Which of P, Q, G, T1 and T2 are needed: 6 electrons in 6 orbitals of aniline with its H8–N–C2–C3 dihedral at 60°

Aniline (C₆H₇N, SMILES Nc1ccccc1, with its heavy atoms numbered from the left), turned about its N–C2 bond so that the dihedral H8–N–C2–C3 is 60° (from 22°). Bond lengths in Å: C2–C3, C4–C5 1.39; C3–C4, C5–C6, C6–C7 1.38; C2–C7 1.40. We keep 6 electrons in 6 delocalized RHF/6-31G orbitals, named by their main parts, and freeze the other 44. Filled in the mean field: 1 = p(C2) + p(C3) + p(C4) + p(C5) + p(C6) + p(C7), 2 = p(C3) + p(C4) − p(C5) − p(C6) − p(C7), 3 = p(C2) − p(C4) − p(C5) + p(C7). Empty: 4 = p(C3) − p(C4) + p(C6) − p(C7), 5 = p(C2) − p(C3) − p(C4) + p(C5) − p(C6) − p(C7), 6 = p(C2) − p(C3) + p(C4) − p(C5) + p(C6) − p(C7).

H = Σ h_pq E_pq + ½ Σ (pq|rs)(E_pq E_rs − δ_qr E_ps), where E_pq = a_p†a_q + b_p†b_q, and a and b annihilate up and down electrons. Our bounds are for this finite model, defined by these rounded integrals, with h_pq = h_qp, (pq|rs) = (qp|rs) = (rs|pq) and all others zero. Repulsion integrals under 10 were replaced by their mean field. All energies are in millihartree.
h11 = −1839, h22 = −1696, h33 = −1693, h44 = −1459, h55 = −1444, h66 = −1278, h15 = −1, h36 = −1, h45 = −9
(11|11) = 307, (11|22) = 302, (11|33) = 301, (11|44) = 311, (11|55) = 309, (11|66) = 313, (22|22) = 321, (22|33) = 274, (22|44) = 324, (22|55) = 289, (22|66) = 310, (33|33) = 321, (33|44) = 291, (33|55) = 324, (33|66) = 311, (44|44) = 349, (44|55) = 295, (44|66) = 328, (55|55) = 349, (55|66) = 328, (66|66) = 336
(12|12) = 88, (13|13) = 87, (14|14) = 48, (15|15) = 47, (16|16) = 36, (23|23) = 23, (24|24) = 77, (25|25) = 51, (26|26) = 46, (34|34) = 52, (35|35) = 78, (36|36) = 47, (45|45) = 26, (46|46) = 108, (56|56) = 109
(22|14) = 23, (22|15) = −23, (22|26) = −27, (22|36) = −13, (22|45) = −13, (33|14) = −23, (33|15) = 24, (33|26) = 27, (33|36) = 14, (33|45) = 13, (44|15) = −32, (44|23) = −14, (44|26) = −14, (44|36) = −31, (55|15) = 34, (55|23) = 14, (55|26) = 15, (55|36) = 33
(12|24) = 44, (12|25) = −45, (12|34) = 45, (12|35) = 44, (12|46) = −88, (12|56) = 31, (13|24) = 45, (13|25) = 44, (13|34) = −44, (13|35) = 46, (13|46) = 31, (13|56) = 88, (14|23) = 23, (14|26) = −43, (14|36) = 15, (14|45) = −32, (15|23) = 23, (15|26) = 15, (15|36) = 43, (16|24) = −33, (16|25) = 12, (16|34) = 12, (16|35) = 33, (23|26) = −13, (23|36) = 27, (23|45) = −17, (24|25) = −10, (24|34) = −10, (24|35) = 16, (24|46) = −29, (24|56) = 63, (25|34) = −40, (25|35) = 11, (25|46) = 62, (25|56) = 30, (26|45) = 30, (34|46) = −64, (34|56) = −30, (35|46) = −29, (35|56) = 65, (36|45) = −14

We want the energy E of the lowest singlet to within 2. In which order should the standard conditions be added, and which make others redundant? The variational 2-RDM (two-electron reduced density matrix) lower bound, or bootstrap, is a semidefinite program. Its unknowns are the one- and two-body moments (expectation values), and it minimizes ⟨H⟩ under conditions that the true state meets. The moments that it finds, the minimizer, need not be those of any state. They can be taken real, and averaged over spin rotations and the changes of orbitals' signs that leave H unchanged. They obey the sum rules ⟨N⟩ = 6, ⟨E_pq N⟩ = 6⟨E_pq⟩ and ⟨S²⟩ = 0, with ⟨b_p†a_q S₊⟩ = 0 since S₊ = Σ a_p†b_p annihilates a singlet. The usual conditions are ⟨O†O⟩ ≥ 0 for every O that removes two electrons (the P condition), adds two (Q) or moves one (G), and each splits into a singlet and a triplet block by the spin of O. We start with Q alone. We leave aside doublet T2, which is by far the largest block. At each step we try several further conditions, and keep the cheapest that meets the target, or else the cheapest that gains at least two thirds as much as the best.

For orbital 1, say, α1 = a1†a1, β1 = b1†b1, α1′ = 1 − α1, n1 = E11, m1 = 2 − n1, S1 is its spin, and z1, s1 and d1 project on zero, single and double occupation. A configuration lists the number of electrons in each orbital. The upper bound comes from a trial state, here the lowest singlet eigenvector, at −6464.456. Its main configurations, with their weights rounded down, are 222000 90.1%, 211110 2.1%, 202200 1.6%, 220020 1.5%, 112101 1.0%, 121011 1.0%. Numbers are computed in floating point unless they are called proved. Proved bounds are rounded outwards. Unproved energies and gains can be off by 1 in their last digit, as we round them so that they add up. Working uses the printed numbers, an expectation value given without working uses the unrounded moments, and a 0 may be a small number rounded.

Step 1. Q alone gives −7931.032, which leaves a gap of 1466.576. We show a few of the moments, rounded, in units of 10⁻³. We mostly pick ones that differ a lot from the trial state's, or that a test below depends on.
moment | meaning | trial state | minimizer
d6 | orbital 6 doubly occupied | 4 | 989
n6 | electrons in orbital 6 | 34 | −823
S1·S6 | spin correlation of orbital 1 and orbital 6 | 5 | 0
S4·S6 | spin correlation of orbital 4 and orbital 6 | −9 | 727
S5·S6 | spin correlation of orbital 5 and orbital 6 | −8 | 1391
E64² | a pair from orbital 4 to orbital 6 | 14 | −3431
E65² | a pair from orbital 5 to orbital 6 | 14 | −4685
Against the trial state, the minimizer changes the terms of H that move no electrons by −512.40. Among the others, it saves most on moving a pair from orbital 5 to orbital 6 (−512.25), then a pair from orbital 4 to orbital 6 (−372.06).
With K = n4 + n5 + n6 electrons excited, ⟨K(K − 1)⟩/⟨K⟩ would be 1 for double excitations alone. It is 1.11 in the trial state and 1.87 in the minimizer, whose excitations come in larger bunches.

To find the numbered tests, we scan thousands of simple inequalities at the minimizer, and pick a few that it breaks, favouring short ones with a large estimated gain.

(1) This tests the spins and occupations of orbitals 1 and 6 with the P operators u = a1b6 and v = b1a6.
⟨u†u⟩ = ⟨α1β6⟩ = ⟨β6 − α1′β6⟩ = −412 − 0 = −412, which is already impossible
⟨v†v⟩ = ⟨β1α6⟩ = ⟨α6 − β1′α6⟩ = −412 − 0 = −412, which is already impossible
⟨u†v⟩ = ⟨−a1†b6†b1a6⟩ = 0
For O = u + v, ⟨O†O⟩ = −412 + (−412) + 2(0) = −824, which is impossible. The trial state gives 20.5.

(2) An odd number of electrons in orbital 3 leaves a net spin. With Y = m3 − 1 and T = S3 + 2 S6, Y + 2Tz is odd, so its square is at least 1, and averaging over rotations gives 3Y² + 4T² ≥ 3.
⟨Y²⟩ = ⟨1 − m3 + 2 z3⟩ = 1000 − 95 + 2(85) = 1075
⟨T²⟩ = ⟨¾ s3 + 3 s6 + 4 S3·S6⟩ = ¾(−74) + 3(−2801) + 4(−16) = −8522.5
⟨3Y² + 4T² − 3⟩ = 3(1075) + 4(−8522.5) − 3000 = −33865, which is impossible. The trial state gives 251.

Erdahl's T1 condition is ⟨O†O + OO†⟩ ≥ 0 for any sum O of products of three annihilators. The three-body terms cancel. T2 is like T1, but for products of a creator followed by two annihilators. Doublet or quartet limits O to that spin.
A condition's cost is its number of Lagrange multipliers: one for an equation or inequality, and r(r + 1)/2 for each spin block with r rows, which makes 2034 for P, Q and G. Its least eigenvalue is that of its matrix at the current minimizer, in the moments' units, with a row for each distinct product of operators. Its gain is the rise in the bound when we add it and solve again.
condition | cost | least eigenvalue | gain
singlet P | 231 | −1399 | 1071.966
triplet P | 120 | −500 | 480.663
singlet G | 666 | −4066 | 1438.004
triplet G | 666 | −2257 | 1142.486
doublet T1 | 2485 | −1482 | 1408.664
quartet T1 | 210 | −500 | 481.597
quartet T2 | 4095 | −2278 | 1381.866
We keep singlet P, and the gap falls to 394.610.

Step 2.
moment | meaning | trial state | minimizer
d4 | orbital 4 doubly occupied | 24 | 441
m2n6 | holes in orbital 2 times electrons in orbital 6 | 20 | 939
n4n5 | electrons in orbital 4 times electrons in orbital 5 | 32 | −1193
S4·S5 | spin correlation of orbital 4 and orbital 5 | −4 | −340
E63 | an electron from orbital 3 to orbital 6 | 3 | −7
⟨K(K − 1)⟩/⟨K⟩ is 2.28, against 1.11 in the trial state.

(3) This tests the spins and occupations of orbitals 2, 3 and 6 with the T1 operators u = a2a3b6, v = a2b3a6 and w = b2a3a6, writing (u,v) for ⟨u†v + vu†⟩.
(u,u) = ⟨α2α3β6 + α2′α3′β6′⟩ = ⟨β6 + α2′α3′ − α2′β6 − α3′β6⟩ = 89 + 0 − 175 − 159 = −245, which is already impossible
(v,v) = ⟨α2β3α6 + α2′β3′α6′⟩ = ⟨α6 + α2′β3′ − α2′α6 − β3′α6⟩ = 89 + 14 − 294 − 159 = −350, which is already impossible
(w,w) = ⟨β2α3α6 + β2′α3′α6′⟩ = ⟨α6 + β2′α3′ − β2′α6 − α3′α6⟩ = 89 + 14 − 175 − 294 = −366, which is already impossible
(u,v) = ⟨−a3†b6†b3a6⟩ = −135
(u,w) = ⟨−a2†b6†b2a6⟩ = −119
(v,w) = ⟨−a2†b3†b2a3⟩ = −14
For O = u + v + w, (O,O) = −245 + (−350) + (−366) + 2(−135) + 2(−119) + 2(−14) = −1497, which is impossible. The trial state gives 34.

(4) The spin of orbital 5 can couple to orbital 4 only while that holds one electron, and S4·S5 is −¾ in a singlet and ¼ in a triplet. So S4·S5 ≥ −¾ s4.
⟨¾ s4 + S4·S5⟩ = ¾(−294) + (−340) = −560.5, which is impossible. The trial state gives 24.7.

condition | cost | least eigenvalue | gain
triplet P | 120 | −411 | 113.235
singlet G | 666 | −1396 | 370.493
triplet G | 666 | −649 | 196.183
doublet T1 | 2485 | −699 | 377.690
quartet T1 | 210 | −500 | 274.025
quartet T2 | 4095 | −784 | 374.415
We keep quartet T1, and the gap falls to 120.585.

Step 3.
moment | meaning | trial state | minimizer
m3 | holes in orbital 3 | 82 | 397
n5 | electrons in orbital 5 | 84 | 397
z3 | orbital 3 empty | 21 | 196
m2n4 | holes in orbital 2 times electrons in orbital 4 | 113 | 774
E52E43 | electrons from orbital 2 to orbital 5 and from orbital 3 to orbital 4 | 293 | 1127
⟨K(K − 1)⟩/⟨K⟩ is 2.80, against 1.11 in the trial state.

(5) This tests the amplitude for moving two electrons from orbitals 2 and 3 to orbitals 4 and 5 with the T1 operators u = a2a3b4, v = a2b2a5 and w = a4b4a5.
(u,u) = ⟨α2α3β4 + α2′α3′β4′⟩ = ⟨β4 + α2′α3′ − α2′β4 − α3′β4⟩ = 199 + 139 − 195 − 172 = −29, which is already impossible
(v,v) = ⟨α2β2α5 + α2′β2′α5′⟩ = ⟨α5 + α2′β2′ − α2′α5 − β2′α5⟩ = 199 + 257 − 146 − 172 = 138
(w,w) = ⟨α4β4α5 + α4′β4′α5′⟩ = ⟨1 − α4 − β4 − α5 + α4β4 + α4α5 + β4α5⟩ = 1000 − 199 − 199 − 199 + 260 + 139 + 115 = 917
(u,v) = ⟨−a5†b2†b4a3⟩ = 27
(u,w) = ⟨−a4†a5†a3a2⟩ = 321
(v,w) = ⟨a4†b4†b2a2⟩ = −402
For O = 3u − 2v − w, (O,O) = 9(−29) + 4(138) + 917 − 12(27) − 6(321) + 4(−402) = −2650, which is impossible. The trial state gives 514.

(6) This tests the amplitude for moving two electrons from orbitals 2 and 3 to orbitals 4 and 5 with the T2 operators u = b3†a2a3, v = b6†a2a6 and w = b3†a4a5.
(u,u) = ⟨α2α3β3′ + α2′α3′β3⟩ = ⟨β3′ + α2′α3′ − α2′β3′ − α3′β3′⟩ = 199 + 139 − 120 − 196 = 22
(v,v) = ⟨α2α6β6′ + α2′α6′β6⟩ = ⟨α6 − α2′α6 + α2′β6 − α6β6⟩ = 120 − 60 + 50 − 79 = 31
(w,w) = ⟨β3′α4α5 + β3α4′α5′⟩ = ⟨1 − β3′ − α4 − α5 + β3′α4 + β3′α5 + α4α5⟩ = 1000 − 199 − 199 − 199 + 172 + 195 + 139 = 909
(u,v) = ⟨−a3†b6†b3a6⟩ = −71
(u,w) = ⟨a4†a5†a3a2⟩ = −321
(v,w) = 0
For O = 4u + 2v + w, (O,O) = 16(22) + 4(31) + 909 + 16(−71) + 8(−321) + 4(0) = −2319, which is impossible. The trial state gives 622.

condition | cost | least eigenvalue | gain
triplet P | 120 | 0 | 0.000
singlet G | 666 | −514 | 101.294
triplet G | 666 | −183 | 23.465
doublet T1 | 2485 | −295 | 103.665
quartet T2 | 4095 | −316 | 100.579
The last addition has cut the gain of triplet P from 113.235 to 0.000. We keep singlet G, and the gap falls to 19.291.

Step 4.
moment | meaning | trial state | minimizer
m1m3 | holes in orbital 1 times holes in orbital 3 | 15 | 91
m2m3 | holes in orbital 2 times holes in orbital 3 | 33 | 131
m3n6 | holes in orbital 3 times electrons in orbital 6 | 20 | 88
n4n5 | electrons in orbital 4 times electrons in orbital 5 | 32 | 129
E41E62 | electrons from orbital 1 to orbital 4 and from orbital 2 to orbital 6 | 152 | 266
Against the trial state, the minimizer changes the terms of H that move no electrons by +6.08. Among the others, it saves most on moving two electrons from orbitals 1 and 2 to orbitals 4 and 6 (−9.12), then two electrons from orbitals 1 and 3 to orbitals 5 and 6 (−9.06), then two electrons from orbitals 2 and 3 to orbitals 4 and 5 (−6.53).
⟨K(K − 1)⟩/⟨K⟩ is 3.50, against 1.11 in the trial state.

(7) This tests the amplitude for moving a pair from orbital 3 to orbital 5 with the T1 operators u = a3b3a6 and v = a5b5a6.
(u,u) = ⟨α3β3α6 + α3′β3′α6′⟩ = ⟨α6 + α3′β3′ − α3′α6 − β3′α6⟩ = 23 + 34 − 23 − 21 = 13
(v,v) = ⟨α5β5α6 + α5′β5′α6′⟩ = ⟨1 − α5 − β5 − α6 + α5β5 + α5α6 + β5α6⟩ = 1000 − 45 − 45 − 23 + 36 + 21 + 25 = 969
(u,v) = ⟨a5†b5†b3a3⟩ = −167
For O = 6u + v, (O,O) = 36(13) + 969 + 12(−167) = −567, which is impossible. The trial state gives 441.

(8) This tests the amplitude for moving a pair from orbital 3 to orbital 5 with the T2 operators u = b3†a1a5, v = b4†a1a2 and w = b5†a1a3.
(u,u) = ⟨α1β3′α5 + α1′β3α5′⟩ = ⟨α1′ − α1′β3′ − α1′α5 + β3′α5⟩ = 26 − 24 − 24 + 40 = 18
(v,v) = ⟨α1α2β4′ + α1′α2′β4⟩ = ⟨1 − α1′ − α2′ − β4 + α1′α2′ + α1′β4 + α2′β4⟩ = 1000 − 26 − 45 − 46 + 21 + 23 + 41 = 968
(w,w) = ⟨α1α3β5′ + α1′α3′β5⟩ = ⟨1 − α1′ − α3′ − β5 + α1′α3′ + α1′β5 + α3′β5⟩ = 1000 − 26 − 44 − 45 + 21 + 23 + 40 = 969
(u,v) = ⟨−a5†b4†b3a2⟩ = −111
(u,w) = ⟨−a5†b5†b3a3⟩ = 167
(v,w) = ⟨−a2†b5†b4a3⟩ = −9
For O = 8u + v − w, (O,O) = 64(18) + 968 + 969 + 16(−111) − 16(167) − 2(−9) = −1341, which is impossible. The trial state gives 809.

condition | cost | least eigenvalue | gain
triplet P | 120 | −1.3 | 0.213
triplet G | 666 | −79 | 10.326
doublet T1 | 2485 | −34 | 12.190
quartet T2 | 4095 | −76 | 13.077
The last addition has raised the gain of triplet P from 0.000 to 0.213. We keep triplet G, and the gap falls to 8.965.

Step 5. The unit is now 10⁻⁴.
moment | meaning | trial state | minimizer
m1m3 | holes in orbital 1 times holes in orbital 3 | 152 | 376
m1n6 | holes in orbital 1 times electrons in orbital 6 | 331 | 470
m2m3 | holes in orbital 2 times holes in orbital 3 | 326 | 729
n4n5 | electrons in orbital 4 times electrons in orbital 5 | 316 | 699
E42E53 | electrons from orbital 2 to orbital 4 and from orbital 3 to orbital 5 | −1265 | −1713
⟨K(K − 1)⟩/⟨K⟩ is 1.82, against 1.11 in the trial state.

(9) This tests the amplitude for moving two electrons from orbitals 3 and 4 to orbitals 2 and 5 with the T2 operators u = b3†a1a2, v = b1†a2a3 and w = b5†a1a4.
(u,u) = ⟨α1α2β3′ + α1′α2′β3⟩ = ⟨β3′ + α1′α2′ − α1′β3′ − α2′β3′⟩ = 457 + 67 − 122 − 184 = 218
(v,v) = ⟨β1′α2α3 + β1α2′α3′⟩ = ⟨β1′ − β1′α2′ − β1′α3′ + α2′α3′⟩ = 208 − 121 − 122 + 180 = 145
(w,w) = ⟨α1α4β5′ + α1′α4′β5⟩ = ⟨α4 − α1′α4 + α1′β5 − α4β5⟩ = 471 − 124 + 85 − 173 = 259
(u,v) = ⟨a3†b3†b1a1⟩ = 112
(u,w) = ⟨−a2†b5†b3a4⟩ = −220
(v,w) = 0
For O = 4u − 3v + 3w, (O,O) = 16(218) + 9(145) + 9(259) − 24(112) + 24(−220) − 18(0) = −844, which is impossible. The trial state gives 1301.

(10) This tests the amplitude for moving a pair from orbital 1 to orbital 3 with the T1 operators u = a1b1a6, v = a2b2a6 and w = a3b3a6.
(u,u) = ⟨α1β1α6 + α1′β1′α6′⟩ = ⟨α6 + α1′β1′ − α1′α6 − β1′α6⟩ = 207 + 67 − 95 − 140 = 39
(v,v) = ⟨α2β2α6 + α2′β2′α6′⟩ = ⟨α6 + α2′β2′ − α2′α6 − β2′α6⟩ = 207 + 274 − 126 − 81 = 274
(w,w) = ⟨α3β3α6 + α3′β3′α6′⟩ = ⟨α6 + α3′β3′ − α3′α6 − β3′α6⟩ = 207 + 254 − 123 − 84 = 254
(u,v) = ⟨a2†b2†b1a1⟩ = 104
(u,w) = ⟨a3†b3†b1a1⟩ = 112
(v,w) = ⟨a3†b3†b2a2⟩ = 100
For O = 3u − v − w, (O,O) = 9(39) + 274 + 254 − 6(104) − 6(112) + 2(100) = −217, which is impossible. The trial state gives 325.

condition | cost | least eigenvalue | gain
triplet P | 120 | 7.5 | 0.000
doublet T1 | 2485 | −89 | 6.527
quartet T2 | 4095 | −65 | 4.782
We keep doublet T1, and the gap falls to 2.438.

We stop here, at our limit of five steps.

The bound falls short of the target.

T2′ extends T2 by letting each of its two squares add its own single annihilators, on any of the same orbitals, to O.
We are left with singlet Q, triplet Q, singlet P, quartet T1, singlet G, triplet G and doublet T1, which cost 4609 and leave 2.438. For comparison, P, Q and G leave 11.742, and all nine blocks leave 2.182. Adding all of T2′ to those, at a cost of 30201, would leave 0.410.

For the conditions that we kept, the Lagrange multipliers write H as a constant plus terms with nonnegative expectation values (a sum-of-squares certificate, too long to print). Rounding them and the trial state, checking in exact arithmetic and rounding the result outwards proves −6466.894 ≤ E ≤ −6464.455.
Evaluating the certificate in the trial state shows where the remaining gap is, rounded so as to add up: 0.054 in singlet Q, 0.148 in singlet P, 0.123 in quartet T1, 0.524 in singlet G, 0.521 in triplet G and 1.068 in doublet T1. The other condition has under 0.001.